Weighted clusters for the spin-1/2 XY model on a modulated simple cubic lattice, J = (1, 0.6), Δ = 0

Spins 1/2 sit on an infinite simple cubic lattice with a periodic pattern of couplings. Its 3D cell has three sites (A1 to A3), and A3(0,0,1) is A3 shifted by (0,0,1) cells. Each cell's nine bonds form two symmetry classes:
class 1, J₁ = 1: A1–A2, A1–A3, A2–A3(0,0,1) (making chains)
class 2, J₂ = 0.6: A1–A2(1,0,0), A1–A2(1,−1,0), A1–A3(0,−1,0), A1–A3(1,−1,0), A2–A3(−1,0,1), A2–A3(0,−1,1) (making a connected net)
H = Σ J (SˣᵢSˣⱼ + SʸᵢSʸⱼ + Δ SᶻᵢSᶻⱼ) counts each bond once, with Δ = 0 and ħ = 1. Bound the ground-state energy per site, e.

Bounds are rounded outwards (lower ones down, upper ones up). Unless stated otherwise, gaps and percentages come from the printed numbers.

Let t₁, t₂ be the means of ⟨SˣSˣ + SʸSʸ⟩ over each class and z₁, z₂ those of ⟨SᶻSᶻ⟩ over each class. Then e = t₁ + 1.2 t₂. One bond splits by its total Sᶻ, with levels −0.5, 0.5, 0 in class 1; −0.3, 0.3, 0 in class 2. Term by term, e ≥ −0.5 − 2 × 0.3 = −1.1000.

Any state bounds e from above. These repeat a unit along the given cell vectors, perhaps with commuting or disjoint gates on top, so that interval arithmetic can evaluate them on the infinite lattice.
optimized unit | repeated by | e ≤
six unentangled spins | (1,0,0) (0,1,0) (0,0,2) | −0.55 + 10⁻⁶
six spins with 18 commuting gates exp(−iθSᶻSᶻ), one a bond, in local axes | (1,0,0) (0,1,0) (0,0,2) | −0.5792
one 16-site and one 8-site cluster | (2,−2,0) (1,1,0) (0,0,2) | −0.5679
one 16-site and one 8-site cluster joined by six 4-site gates | (2,−2,0) (1,1,0) (0,0,2) | −0.5752

For Anderson's cluster bound, spread one cell's total couplings, 3 for t₁, 3.6 for t₂, 0 for z₁ and 0 for z₂, over the matching terms in a cluster, to make an operator W. Averaged over its symmetry copies, ⟨W⟩ = 3e in the ground state, so e ≥ λ/3 for its lowest eigenvalue λ. The weights can be tuned, and other terms added with weights that cancel over equivalent places, since neither changes that average. These are six of 50 clusters tried with tuned weights, each the best trade-off of bound and simplicity in its size range, except V, picked as a weaker contrast:
I, A1 with four of its six neighbours: A1, A2, A3, A2(1,−1,0), A3(1,−1,0)
II, A1 with its six neighbours: A1, A2, A3, A2(1,−1,0), A3(1,−1,0), A2(1,0,0), A3(0,−1,0)
III, A1 with its six neighbours and two further sites: A1, A2, A3, A2(1,−1,0), A3(1,−1,0), A2(1,0,0), A3(0,−1,0), A2(0,0,−1), A3(0,0,1)
IV, A1 with its six neighbours and five further sites: A1, A2, A3, A1(−1,1,0), A2(1,−1,0), A3(1,−1,0), A2(1,0,0), A3(0,−1,0), A1(−1,0,0), A1(0,1,0), A2(0,0,−1), A3(0,0,1)
V, a class-1 bond with eight of its ten neighbours and two further sites: A1, A2, A1(−1,0,0), A2(1,−1,0), A3(0,−1,0), A3(0,−1,1), A2(1,0,0), A1(−1,1,0), A3, A3(0,0,1), A1(0,0,1), A2(0,0,−1)
VI, a class-1 bond with its ten neighbours and two further sites: A1, A2, A1(−1,0,0), A2(1,−1,0), A3(0,−1,0), A3(0,−1,1), A2(1,0,0), A1(−1,1,0), A3, A3(0,0,1), A3(1,−1,0), A3(−1,0,1), A1(0,0,1), A2(0,0,−1)

The table has certified lower bounds on e, with the number of free weights in brackets. The gap is from a row's best bound to the best trial state's energy, relative to that energy's magnitude, 0.5792.
cluster | sites | bonds by class | equal weights | tuned weights | added pair terms | added four-site terms | gap | seconds
I | 5 | 2+2 | −0.6746 | none free | −0.6746 (2) | none free | 16% | <0.1
II | 7 | 2+4 | −0.6394 | −0.6394 (2) | −0.6386 (8) | none free | 10% | 0.2
III | 9 | 4+6 | −0.6608 | −0.6301 (6) | −0.6254 (14) | not run | 8.0% | 0.3
IV | 12 | 4+12 | −0.6419 | −0.6208 (12) | −0.6141 (38) | not run | 6.0% | 5
V | 12 | 5+12 | −0.6480 | −0.6234 (14) | −0.6179 (38) | not run | 6.7% | 4
VI | 14 | 5+14 | −0.6390 | −0.6141 (16) | −0.6077 (60) | not run | 4.9% | 42
On VI, tuned weights close 42% of the gap from −0.6390 and added pair terms 11%.

Number the sites of IV from 1 to 12. Each row's terms share its weight evenly.
for | terms | equal weight | mean in a ground state of that W | tuned weight
t₁ | 1–2, 1–3 | 1.5 | −0.274 | 3.07
t₁ | 2–12, 3–11 | 1.5 | −0.344 | −0.07
t₂ | 1–5, 1–6 | 0.6 | −0.279 | 0.93
t₂ | 1–7, 1–8 | 0.6 | −0.251 | 1.44
t₂ | 2–4, 3–4 | 0.6 | −0.266 | 0.6
t₂ | 2–9, 3–10 | 0.6 | −0.251 | 0.71
t₂ | 7–10, 8–9 | 0.6 | −0.341 | −0.39
t₂ | 7–12, 8–11 | 0.6 | −0.278 | 0.31
z₁ | 1–2, 1–3 | 0 | −0.048 | −0.91
z₁ | 2–12, 3–11 | 0 | −0.101 | 0.91
z₂ | 1–5, 1–6 | 0 | −0.036 | 0.32
z₂ | 1–7, 1–8 | 0 | −0.026 | −0.21
z₂ | 2–4, 3–4 | 0 | −0.036 | −0.17
z₂ | 2–9, 3–10 | 0 | −0.032 | −0.22
z₂ | 7–10, 8–9 | 0 | −0.097 | 0.5
z₂ | 7–12, 8–11 | 0 | −0.055 | −0.22
Equal weights let t₂ be −0.341 on 7–10 but −0.251 on the equivalent 2–9. Tuning gives these two terms the weights −0.20 and 0.36, and both means become −0.275 in a mixture of the tuned W's lowest states. For total Sᶻ = 0, 1, 2, 3, 4, W's lowest levels are −1.8622, −1.8487, −1.8016, −1.6909, −1.4731, and no other sector goes below the least of them. With these rounded weights, interval Cholesky factorization proves W ≥ −1.8622, so e ≥ −0.6208.

That optimum still tells apart operators that the lattice makes equivalent. Added terms equalize the sets (a), (b) and (c) in turn, each the best of up to four tried, using eight of the 26 further free weights.
set | added terms | mean just before its turn | weight
(a) | SˣSˣ + SʸSʸ on 1–9, 1–10 | 0.241 | −0.53
(a) | SˣSˣ + SʸSʸ on 2–5, 3–6 | 0.259 | 0.28
(a) | SˣSˣ + SʸSʸ on 4–9, 4–10 | 0.279 | 0.04
(a) | SˣSˣ + SʸSʸ on 5–7, 6–8 | 0.276 | 0.21
(b) | SˣSˣ + SʸSʸ on 1–11, 1–12 | 0.241 | −0.41
(b) | SˣSˣ + SʸSʸ on 2–3 | 0.259 | 0.16
(b) | SˣSˣ + SʸSʸ on 5–6 | 0.284 | 0.25
(c) | SˣSˣ + SʸSʸ on 2–8, 3–7 | 0.261 | −0.12
(c) | SˣSˣ + SʸSʸ on 4–11, 4–12 | 0.272 | −0.01
(c) | SˣSˣ + SʸSʸ on 5–8, 6–7 | 0.286 | 0.14
(c) | SˣSˣ + SʸSʸ on 9–11, 10–12 | 0.264 | −0.01
The 16 earlier weights are now 3.17, −0.17, 2.57, 1.03, 0.19, 0.19, −0.33, −0.05, −0.67, 0.67, −1.11, 0.56, 0.1, 0.03, 0.34, 0.08. With this rounding, W ≥ −1.8474, so e ≥ −0.6158, a gain of 0.005. With unrounded weights, the three steps bring 48.3%, 41.4% and 10.3% of the gain. The table's −0.6141 comes from a separate certificate, with all 38 free weights tuned to seven decimals.

The best lower bound is the table's entry for VI with added pair terms, whose certificate isn't printed. So −0.6077 ≤ e ≤ −0.5792, which is 0.0292 to 0.0577 below the unentangled state's −0.55. Quantum Monte Carlo on 1152 sites at temperature 1/40 gives an uncertified −0.5834 ± 0.0001, 85% of the way from the lower bound to the upper.
uncertified mean | optimum of cluster VI | best trial state | difference × coefficient in e
t₁ | −0.2864 | −0.2741 | 0.0123
t₂ | −0.2677 | −0.2544 | 0.0160
z₁ | −0.0435 | −0.0347 | 0.0000
z₂ | −0.0264 | −0.0184 | 0.0000
The last column adds up to 0.0283, which differs from cluster VI's gap of 0.0285 owing to rounding.

Retuning cluster IV, without added terms, at other values of Δ gives these bounds, beside its uncertified means:
Δ | e ≥ | t₁ | t₂ | z₁ | z₂
−0.6 | −0.5735 | −0.28 | −0.28 | −0.04 | −0.03
−0.4 | −0.5877 | −0.29 | −0.28 | −0.04 | −0.03
−0.2 | −0.6035 | −0.29 | −0.28 | −0.05 | −0.03
0.2 | −0.6397 | −0.29 | −0.27 | −0.06 | −0.03
0.4 | −0.6602 | −0.29 | −0.27 | −0.06 | −0.04
0.8 | −0.7086 | −0.29 | −0.25 | −0.08 | −0.05
Used as a trial state at another Δ, the original ground state has energy e + (z₁ + 1.2 z₂)(Δ), which can't be below that row's bound. Since e ≤ −0.5792, Δ = 0.8 gives z₁ + 1.2 z₂ ≥ (−0.7086 + 0.5792)/0.8 ≥ −0.162 and Δ = −0.6 gives z₁ + 1.2 z₂ ≤ (−0.5735 + 0.5792)/(−0.6) ≤ −0.009.